Seven strictly correlated dipoles in an exponential dot

In the continuous plane, seven dipoles have a density ρ ∝ exp(−2r). Pairs at distance d repel with w = 1/d³. V is the least mean repulsion of any plan, a joint distribution of the 7 positions with density ρ.

Bounds on V are rounded outwards (lower ones down, upper ones up), and percentages come from the printed numbers unless stated otherwise.

A first bound uses only ∫r²ρ = 7·1.5 = 10.5. As Σ_{i<j} d² = 7Σ|r_i|² − |Σr_i|², the mean d² of the 21 pairs is at most (1/3)·10.5 = 3.5, and since w is falling and convex in d², V is at least 21 times w at that d²: V ≥ 3.2.

Upper bounds. The mean number N(r) within r is 1, 2, … at r = 0.331, 0.529, 0.730, 0.959, 1.25, 1.72. Cut ρ into 1400 thin annuli of equal weight, deal them into 200 equally likely configurations, optimize each one's angles and rotate it at random. Placing dipoles at N(r) = t, 1 + t, 2 + t, … for 0 < t < 1 gives V ≤ 19.153, the zigzag t, 2 − t, 2 + t, 4 − t, 4 + t, … gives 17.309, and annealing the deal gives 17.013 (3 s).

Lower bounds. Suppose w ≥ g = u(r) + u(r′) + Σ_{l≤L} K_l(r, r′) cos lθ at all radii and mutual angles θ, where each kernel K_l is positive semidefinite. Summed over all pairs and self-pairs, its term is a sum of squared multipole moments, which average at least those of ρ (zero for l > 0). So V ≥ 6∫ρu + ½∬ρρK₀ − ½Σ∫ρK_l(r, r). A semidefinite program finds g in 18 radial splines, and interval arithmetic checks it everywhere, lowering it slightly where needed. Gaps to the best plan are relative to its repulsion:
L | unknowns | V ≥ | gap | time | g at r = r′ = 0.84
0 | 171 | 9.738 | 43% | 5 s | 0.211
1 | 342 | 15.450 | 9.2% | 10 s | 0.548 + 0.485 cos θ
2 | 513 | 16.729 | 1.7% | 10 s | 0.937 + 1.081 cos θ + 0.354 cos 2θ
3 | 684 | 16.925 | 0.52% | 10 s | 1.140 + 1.371 cos θ + 0.549 cos 2θ + 0.137 cos 3θ
4 | 855 | no gain | 0.52% | 13 s | 1.140 + 1.372 cos θ + 0.550 cos 2θ + 0.138 cos 3θ
Terms of g under 0.0005 in size are left out.

So 16.925 ≤ V ≤ 17.013. What follows is uncertified. In the best plan, multipole fluctuations account for 9% of the unrounded gap (l = 0), 25% (l = 1) and 6% (l = 3). The rest is any other l, w − g on the plan's pairs, and discretization.

The bound's derivative approximates the Kantorovich potential v = δV/δρ; a trap −v would balance the repulsion. The last three columns are averages over the best plan, for a dipole at r and for the count within r:
r | N(r) | ρ | v − v(2.7) | outward force | distance to nearest neighbour | count's variance
0.13 | 0.20 | 3.4 | 20.1 | 15 | 0.65 | 0.16
0.24 | 0.59 | 2.8 | 18.0 | 23 | 0.63 | 0.24
0.38 | 1.24 | 2.1 | 14.4 | 25 | 0.63 | 0.18
0.51 | 1.90 | 1.6 | 11.2 | 23 | 0.67 | 0.41
0.63 | 2.51 | 1.3 | 8.70 | 19 | 0.70 | 0.32
0.77 | 3.19 | 0.96 | 6.41 | 14 | 0.76 | 0.16
0.92 | 3.84 | 0.71 | 4.62 | 10 | 0.83 | 0.45
1.1 | 4.52 | 0.49 | 3.13 | 6.9 | 0.92 | 0.26
1.3 | 5.13 | 0.33 | 2.05 | 4.6 | 1.1 | 0.12
1.6 | 5.80 | 0.18 | 1.10 | 2.5 | 1.3 | 0.43
2 | 6.36 | 0.082 | 0.452 | 1.1 | 1.6 | 0.38
2.7 | 6.80 | 0.020 | 0 | 0.36 | 2.2 | 0.16

How closely the rounded series for g follow w at r = r′ = 0.84:
θ | w | L = 1 | L = 2 | L = 4
15° | 94.837 | 1.016 | 2.288 | 3.039
30° | 12.164 | 0.968 | 2.050 | 2.603
45° | 3.763 | 0.891 | 1.701 | 2.013
60° | 1.687 | 0.791 | 1.301 | 1.413
75° | 0.935 | 0.674 | 0.910 | 0.921
90° | 0.597 | 0.548 | 0.583 | 0.590
105° | 0.422 | 0.422 | 0.351 | 0.406
120° | 0.325 | 0.306 | 0.220 | 0.317
150° | 0.234 | 0.128 | 0.178 | 0.227
180° | 0.211 | 0.063 | 0.210 | 0.180

Each program's dual is a relaxed pair distribution. In any plan 7 + 2⟨Σ_{i<j} cos lθ⟩ is a mean square, but these distributions need to keep it nonnegative only for l ≤ L:
l | L = 1 | L = 2 | L = 4 | plan
1 | 0.6 | 0.1 | 0.3 | 0.5
2 | −28 | 2.0 | 1.7 | 1.5
3 | 20 | −13 | 2.2 | 1.8
4 | 33 | 27 | 8 | 6
5 | −12 | −2.0 | 16 | 6
6 | −5 | 12 | 2.9 | 10

Some of the plan's configurations, as radii and angles from the outermost, with their repulsion before rounding:
2.1 at 0°, 1.9 at 84°, 0.89 at 220°, 0.77 at 309°, 0.69 at 133°, 0.58 at 40°, 0.091 at 235°: repulsion 16.3
2.4 at 0°, 1.6 at 79°, 0.97 at 212°, 0.89 at 305°, 0.58 at 129°, 0.52 at 31°, 0.16 at 250°: repulsion 16.7
2.5 at 0°, 1.4 at 73°, 1.1 at 207°, 0.94 at 305°, 0.55 at 128°, 0.45 at 27°, 0.22 at 245°: repulsion 17.0
3.0 at 0°, 1.3 at 71°, 1.1 at 201°, 1.0 at 305°, 0.49 at 127°, 0.43 at 21°, 0.27 at 248°: repulsion 16.9
3.3 at 0°, 1.3 at 69°, 1.1 at 299°, 1.1 at 190°, 0.45 at 10°, 0.41 at 120°, 0.31 at 248°: repulsion 17.0